17 strictly correlated electrons in a power-law dot with a power-law core

In the continuous plane, 17 electrons have a density ρ that is the sum of a part ∝ (1 + r²/4)⁻⁴, holding 0.5, and a part ∝ (1 + r²/100)⁻⁵, holding 16.5. Pairs at distance d repel with w = 1/d. V is the least mean repulsion of any plan, a joint distribution of the 17 positions with density ρ.

Bounds on V are rounded outwards (lower ones down, upper ones up), and percentages come from the printed numbers unless stated otherwise.

A first bound uses only ∫r²ρ = 0.5·2 + 16.5·(100/3) = 551. As Σ_{i<j} d² = 17Σ|r_i|² − |Σr_i|², the mean d² of the 136 pairs is at most (1/8)·551 = 68.875, and since w is falling and convex in d², V is at least 136 times w at that d²: V ≥ 16.3.

Upper bounds. The mean number N(r) within r is 1, 2, … at r = 1.07, 1.61, 2.07, 2.49, 2.89, 3.27, 3.65, 4.05, 4.46, 4.89, 5.36, 5.90, 6.52, 7.29, 8.34, 10.1. Cut ρ into 1700 thin annuli of equal weight, deal them into 100 equally likely configurations, optimize each one's angles and rotate it at random. Placing electrons at N(r) = t, 1 + t, 2 + t, … for 0 < t < 1 gives V ≤ 24.7722, the zigzag t, 2 − t, 2 + t, 4 − t, 4 + t, … gives 24.7239, and annealing the deal gives 24.7033 (6 s).

Lower bounds. Suppose w ≥ g = u(r) + u(r′) + Σ_{l≤L} K_l(r, r′) cos lθ at all radii and mutual angles θ, where each kernel K_l is positive semidefinite. Summed over all pairs and self-pairs, its term is a sum of squared multipole moments, which average at least those of ρ (zero for l > 0). So V ≥ 16∫ρu + ½∬ρρK₀ − ½Σ∫ρK_l(r, r). A semidefinite program finds g in 20 radial splines, and interval arithmetic checks it everywhere, lowering it slightly where needed. Gaps to the best plan are relative to its repulsion:
L | unknowns | V ≥ | gap | time | g at r = r′ = 4.2
0 | 210 | 17.4849 | 29% | 4 s | 0.119
1 | 420 | 22.0888 | 11% | 8 s | 0.168 + 0.073 cos θ
2 | 630 | 23.7024 | 4.1% | 7 s | 0.196 + 0.112 cos θ + 0.035 cos 2θ
3 | 840 | 24.3338 | 1.5% | 7 s | 0.214 + 0.138 cos θ + 0.056 cos 2θ + 0.018 cos 3θ
4 | 1050 | 24.5755 | 0.52% | 11 s | 0.227 + 0.160 cos θ + 0.072 cos 2θ + 0.030 cos 3θ + 0.010 cos 4θ
6 | 1470 | 24.6764 | 0.11% | 25 s | 0.239 + 0.179 cos θ + 0.088 cos 2θ + 0.043 cos 3θ + 0.019 cos 4θ + 0.007 cos 5θ + 0.002 cos 6θ
8 | 1890 | 24.6773 | 0.11% | 36 s | 0.240 + 0.180 cos θ + 0.089 cos 2θ + 0.044 cos 3θ + 0.020 cos 4θ + 0.008 cos 5θ + 0.002 cos 6θ
Terms of g under 0.0005 in size are left out.

So 24.6773 ≤ V ≤ 24.7033. What follows is uncertified. In the best plan, multipole fluctuations account for 8% of the unrounded gap (l = 1), 6% (l = 2), 8% (l = 3), 3% (l = 4) and 2% (l = 5). The rest is any other l, w − g on the plan's pairs, and discretization.

The bound's derivative approximates the Kantorovich potential v = δV/δρ; a trap −v would balance the repulsion. The last three columns are averages over the best plan, for an electron at r and for the count within r:
r | N(r) | ρ | v − v(14) | r² × outward force | distance to nearest neighbour | count's variance
0.45 | 0.20 | 0.31 | 3.54 | 0.03 | 2.0 | 0.2
0.8 | 0.60 | 0.27 | 3.47 | 0.15 | 2.0 | 0.2
1.8 | 2.39 | 0.19 | 3.14 | 1.31 | 2.1 | 0.4
2.5 | 4.02 | 0.16 | 2.84 | 2.79 | 2.2 | 0.5
3.2 | 5.82 | 0.13 | 2.53 | 4.62 | 2.5 | 0.1
3.9 | 7.63 | 0.10 | 2.22 | 6.67 | 2.7 | 0.3
4.6 | 9.34 | 0.081 | 1.92 | 8.70 | 3.1 | 0.4
5.4 | 11.07 | 0.058 | 1.61 | 10.74 | 3.3 | 0.6
6.4 | 12.82 | 0.038 | 1.27 | 12.79 | 3.7 | 0.1
7.9 | 14.63 | 0.019 | 0.858 | 14.56 | 4.5 | 0.5
11 | 16.31 | 0.0040 | 0.313 | 15.83 | 6.8 | 0.2
14 | 16.79 | 0.00092 | 0 | 16.00 | 9.7 | 0.2

How closely the rounded series for g follow w at r = r′ = 4.2 (rounded and not yet lowered, they can slightly exceed it):
θ | w | L = 1 | L = 2 | L = 4 | L = 8
15° | 0.912 | 0.239 | 0.334 | 0.470 | 0.534
30° | 0.460 | 0.231 | 0.310 | 0.397 | 0.421
45° | 0.311 | 0.220 | 0.275 | 0.309 | 0.311
60° | 0.238 | 0.205 | 0.235 | 0.236 | 0.238
75° | 0.196 | 0.187 | 0.195 | 0.190 | 0.196
90° | 0.168 | 0.168 | 0.161 | 0.165 | 0.169
105° | 0.150 | 0.149 | 0.137 | 0.149 | 0.150
120° | 0.137 | 0.132 | 0.123 | 0.136 | 0.138
150° | 0.123 | 0.105 | 0.117 | 0.119 | 0.124
180° | 0.119 | 0.095 | 0.119 | 0.119 | 0.119

Each program's dual is a relaxed pair distribution. In any plan 17 + 2⟨Σ_{i<j} cos lθ⟩ is a mean square, but these distributions need to keep it nonnegative only for l ≤ L:
l | L = 1 | L = 2 | L = 4 | L = 8 | plan
1 | 0.2 | 0.2 | 0.2 | 0.3 | 0.3
2 | −246 | 0.6 | 0.8 | 0.3 | 0.3
3 | 63 | −229 | 4 | 4 | 4
4 | 262 | 78 | 3 | 2.3 | 1.6
5 | −54 | 34 | −156 | 8 | 5
6 | −199 | 221 | 105 | 18 | 15